Lattice gas on the triangular bilayer, with a hard core, V₁′, V₂, V₃ and V₄

The infinite triangular bilayer consists of the integer points (x, y, z) with z = 0 or 1, with metric R² = x² + xy + y² + z². Each site has an occupation n = 0 or 1, and H = Σ V nᵢnⱼ, counting each pair once, with couplings labelled by symmetry class. No two particles may form a pair of class 1.

class | R² | example | pairs per site
1 | 1 | (0,0,0) to (1,0,0), Δz = 0 | 3
1′ | 1 | (0,0,0) to (0,0,1), Δz = ±1 | 1/2
2 | 2 | (0,0,0) to (1,0,1) | 3
3 | 3 | (0,0,0) to (1,1,0) | 3
4 | 4 | (0,0,0) to (2,0,0), Δz = 0 | 3

Bound the least energy per site E₀ at each density θ from 0 to close packing, for (V₁′, V₂, V₃, V₄) = (6, 2, 3, 2), (12, 11, 13, 11), (12, 3, 1, 1) and (5, 2, 1, 2).

With spatial averages θ = ⟨n⟩ and P = ⟨nᵢnⱼ⟩, the energy per site is E = (1/2)V₁′P₁′ + 3V₂P₂ + 3V₃P₃ + 3V₄P₄. An inequality that holds in every state of a small cluster can be averaged over all the cluster's symmetry images. That makes it a linear constraint on these moments in any configuration, periodic or not. Below, a, b, c, … are the values on a cluster's sites, in order, and brackets give the classes of their pairs. Coexisting domains of two structures attain the chord between their points (θ, E). Kanamori's method proves a chord to be E₀ by writing E minus the chord as a sum of nonnegative terms.

For (6, 2, 3, 2), E = 3P₁′ + 6P₂ + 9P₃ + 6P₄. A search of periodic cells suggests these structures, with moments (θ, P₁′, P₂, P₃, P₄):
I: the empty lattice; (0, 0, 0, 0, 0); E = 0
II: particles only where 2x − y + 4z ≡ 0 mod 8 (16-site cell); (1/8, 0, 0, 0, 0); E = 0
III: particles only where 2x − y + 2z ≡ 0 mod 7 (14-site cell); (1/7, 0, 1/42, 0, 0); E = 1/7
IV: particles only where x − y + 2z ≡ 0 mod 5 (10-site cell); (1/5, 0, 1/30, 1/15, 0); E = 4/5
V: particles only where x − y + z ≡ 0 mod 4 (8-site cell); (1/4, 0, 1/12, 1/12, 1/12); E = 7/4
VI: particles only where x − y + z ≡ 0 mod 3 (6-site cell); (1/3, 0, 1/6, 1/3, 0); E = 4

Chord I–II is exact, as E = 3P₁′ + 6P₂ + 9P₃ + 6P₄ ≥ 0.
On the 8-site cluster a (0,−1,0), b (1,−1,0), c (−1,0,0), d (0,0,0), e (1,0,0), f (−1,1,0), g (0,1,0), k (0,0,1) [ab, ac, ad, bd, be, cd, cf, de, df, dg, eg, fg excluded; dk in class 1′; ak, bk, ck, ek, fk, gk in 2; ae, af, bc, bg, cg, ef in 3; ag, bf, ce in 4], the integer N = a+b+c+d+e+f+g+k has ⟨N⟩ = 8θ and ⟨N²⟩ = 8θ + 2P₁′ + 12P₂ + 12P₃ + 6P₄, so (N−1)(N−2) ≥ 0 gives L₁ = 1 − 8θ + P₁′ + 6P₂ + 6P₃ + 3P₄ ≥ 0.
Chord II–III is exact, as E − (8θ − 1) = L₁ + 2P₁′ + 3P₃ + 3P₄ ≥ 0.
On the centred hexagon a (1,0,0), b (2,0,0), c (0,1,0), d (1,1,0), e (2,1,0), f (0,2,0), g (1,2,0) [ab, ac, ad, bd, be, cd, cf, de, df, dg, eg, fg excluded; ae, af, bc, bg, cg, ef in 3; ag, bf, ce in 4], N = a+b+c+d+e+f+g has ⟨N⟩ = 7θ and ⟨N²⟩ = 7θ + 12P₃ + 6P₄, so (N−1)(N−2) ≥ 0 gives L₂ = 1 − 7θ + 6P₃ + 3P₄ ≥ 0.
Chord III–IV is exact, as E − ((23/2)θ − 3/2) = L₁ + (1/2)L₂ + 2P₁′ + (3/2)P₄ ≥ 0.
On a (0,0,0), b (1,0,0), c (2,0,0), d (0,1,0), e (1,1,0), f (0,2,0) [ab, ad, bc, bd, be, ce, de, df, ef excluded; ae, bf, cd in 3; ac, af, cf in 4], N = a+b+c+d+e+f has ⟨N⟩ = 6θ and ⟨N²⟩ = 6θ + 6P₃ + 6P₄, so (N−1)(N−2) ≥ 0 gives L₃ = 1 − 6θ + 3P₃ + 3P₄ ≥ 0.
On a (0,0,0), b (1,0,0), c (0,1,0), d (0,0,1), e (1,0,1), f (0,1,1) [ab, ac, bc, de, df, ef excluded; ad, be, cf in 1′; ae, af, bd, bf, cd, ce in 2], N = a+b+c+d+e+f has ⟨N⟩ = 6θ and ⟨N²⟩ = 6θ + 6P₁′ + 12P₂, so (N−1)(N−2) ≥ 0 gives L₄ = 1 − 6θ + 3P₁′ + 6P₂ ≥ 0.
Chord IV–V is exact, as E − (19θ − 3) = L₂ + L₃ + L₄ ≥ 0.
On a (0,0,0), b (1,0,0), c (2,0,0), d (0,1,0), e (1,1,0) [ab, ad, bc, bd, be, ce, de excluded; ae, cd in 3; ac in 4], N = a+b+c+d+e has ⟨N⟩ = 5θ and ⟨N²⟩ = 5θ + 4P₃ + 2P₄, so (N−1)(N−2) ≥ 0 gives L₅ = 1 − 5θ + 2P₃ + P₄ ≥ 0.
Chord V–VI is exact, as E − (27θ − 5) = L₃ + L₄ + 3L₅ ≥ 0.
On (0,0,0), (2,0,0), (0,1,0) [ac excluded; bc in 3; ab in 4], (a−b+c)(a−b+c−1) ≥ 0 gives L₆ = θ − P₃ − P₄ ≥ 0.
Also 1/3 − θ = (1/3)L₅ + (2/3)L₆ + (1/3)P₄, so VI is close-packed.

So at chemical potential μ the ground state has θ = 1/8 for 0 < μ < 8, θ = 1/7 for 8 < μ < 23/2, θ = 1/5 for 23/2 < μ < 19 and θ = 1/4 for 19 < μ < 27. A linear program at fixed θ also bounds E₀, starting from the range that the one-site moment leaves each term alone (Fréchet's inequalities). The table gives its bound at the θ of II, III, IV, V and VI as larger clusters are admitted, and the worst gap there, relative to |E| = 4 of VI.

θ | 1/8 | 1/7 | 1/5 | 1/4 | 1/3 | gap
each term alone (Fréchet) | 0 | 0 | 0 | 0 | 0 | 100%
plus L on ≤ 3 sites | 0 | 0 | 0 | 0 | 0 | 100%
plus L on ≤ 5 sites | 0 | 0 | 0 | 9/8 | 3 | 25%
plus L on ≤ 6 sites | 0 | 0 | 3/5 | 7/4 | 4 | 5.0%
plus L on ≤ 7 sites | 0 | 0 | 4/5 | 7/4 | 4 | 3.6%
plus L on ≤ 8 sites | 0 | 1/7 | 4/5 | 7/4 | 4 | 0

For (12, 11, 13, 11), E = 6P₁′ + 33P₂ + 39P₃ + 33P₄. The candidates are:
I: θ = 0, E = 0
II: θ = 1/8, E = 0
III: θ = 1/7, E = 11/14
IV: θ = 1/5, E = 37/10
VII: particles only at (0,0,0), (2,2,0), (0,0,1), (1,1,1), with periods (3,0,0), (0,3,0) (18-site cell); (2/9, 1/9, 0, 1/9, 0); E = 5
VIII: particles only where x − y ≡ 0 mod 3 (6-site cell); (1/3, 1/3, 0, 1/3, 0); E = 15

Chord I–II is exact, as E = 6P₁′ + 33P₂ + 39P₃ + 33P₄ ≥ 0.
Chord II–III is exact, as E − (44θ − 11/2) = (11/2)L₁ + (1/2)P₁′ + 6P₃ + (33/2)P₄ ≥ 0.
Chord III–IV is exact, as E − (51θ − 13/2) = (11/2)L₁ + L₂ + (1/2)P₁′ + (27/2)P₄ ≥ 0.
Chord IV–VII is exact, as E − ((117/2)θ − 8) = (21/4)L₁ + (5/2)L₃ + (1/4)L₄ + (39/4)P₄ ≥ 0.
On a (0,0,0), b (1,0,0), c (2,0,0), d (0,1,0), e (1,1,0), f (1,0,1) [ab, ad, bc, bd, be, ce, de excluded; bf in 1′; af, cf, df, ef in 2; ae, cd in 3; ac in 4], N = a+b+c+d+e+f has ⟨N⟩ = 6θ and ⟨N²⟩ = 6θ + 2P₁′ + 8P₂ + 4P₃ + 2P₄, so (N−1)(N−2) ≥ 0 gives L₇ = 1 − 6θ + P₁′ + 4P₂ + 2P₃ + P₄ ≥ 0.
Chord VII–VIII is exact, as E − (90θ − 15) = 9L₃ + 6L₇ + 9P₂ ≥ 0.
So θ = 1/8 for 0 < μ < 44, θ = 1/7 for 44 < μ < 51, θ = 1/5 for 51 < μ < 117/2 and θ = 2/9 for 117/2 < μ < 90.

For (12, 3, 1, 1), E = 6P₁′ + 9P₂ + 3P₃ + 3P₄. The candidates are:
I: θ = 0, E = 0
II: θ = 1/8, E = 0
IX: particles only where x − y + 3z ≡ 0 mod 6 (12-site cell); (1/6, 0, 0, 1/18, 0); E = 1/6
IV: θ = 1/5, E = 1/2
VI: θ = 1/3, E = 5/2

Chord I–II is exact, as E = 6P₁′ + 9P₂ + 3P₃ + 3P₄ ≥ 0.
Chord II–IX is exact, as E − (4θ − 1/2) = (1/2)L₁ + (11/2)P₁′ + 6P₂ + (3/2)P₄ ≥ 0.
Chord IX–IV is exact, as E − (10θ − 3/2) = (1/2)L₁ + L₄ + (5/2)P₁′ + (3/2)P₄ ≥ 0.
Chord IV–VI is exact, as E − (15θ − 5/2) = L₃ + (3/2)L₄ + (3/2)P₁′ ≥ 0.
So θ = 1/8 for 0 < μ < 4, θ = 1/6 for 4 < μ < 10 and θ = 1/5 for 10 < μ < 15. At θ = 1/3 the linear program's bound, with Fréchet's inequalities always kept, drops from 5/2 to 7/4 without L₄. No other single L matters there.

For (5, 2, 1, 2), E = (5/2)P₁′ + 6P₂ + 3P₃ + 6P₄. The candidates are:
I: θ = 0, E = 0
II: θ = 1/8, E = 0
IX: θ = 1/6, E = 1/6
IV: θ = 1/5, E = 2/5
VII: θ = 2/9, E = 11/18
VIII: θ = 1/3, E = 11/6

Chord I–II is exact, as E = (5/2)P₁′ + 6P₂ + 3P₃ + 6P₄ ≥ 0.
Chord II–IX is exact, as E − (4θ − 1/2) = (1/2)L₁ + 2P₁′ + 3P₂ + (9/2)P₄ ≥ 0.
Chord IX–IV is exact, as E − (7θ − 1) = (1/2)L₁ + (1/2)L₄ + (1/2)P₁′ + (9/2)P₄ ≥ 0.
Chord IV–VII is exact, as E − ((19/2)θ − 3/2) = (1/4)L₁ + (1/2)L₃ + (3/4)L₄ + (15/4)P₄ ≥ 0.
Chord VII–VIII is exact, as E − (11θ − 11/6) = L₃ + (5/6)L₄ + P₂ + 3P₄ ≥ 0.
So θ = 1/8 for 0 < μ < 4, θ = 1/6 for 4 < μ < 7, θ = 1/5 for 7 < μ < 19/2 and θ = 2/9 for 19/2 < μ < 11. At θ = 1/3 the linear program's bound drops from 11/6 to 3/2 without L₄. No other single L matters there.

The searches whose results were kept took 0.05 s, with candidate clusters and inequalities already listed.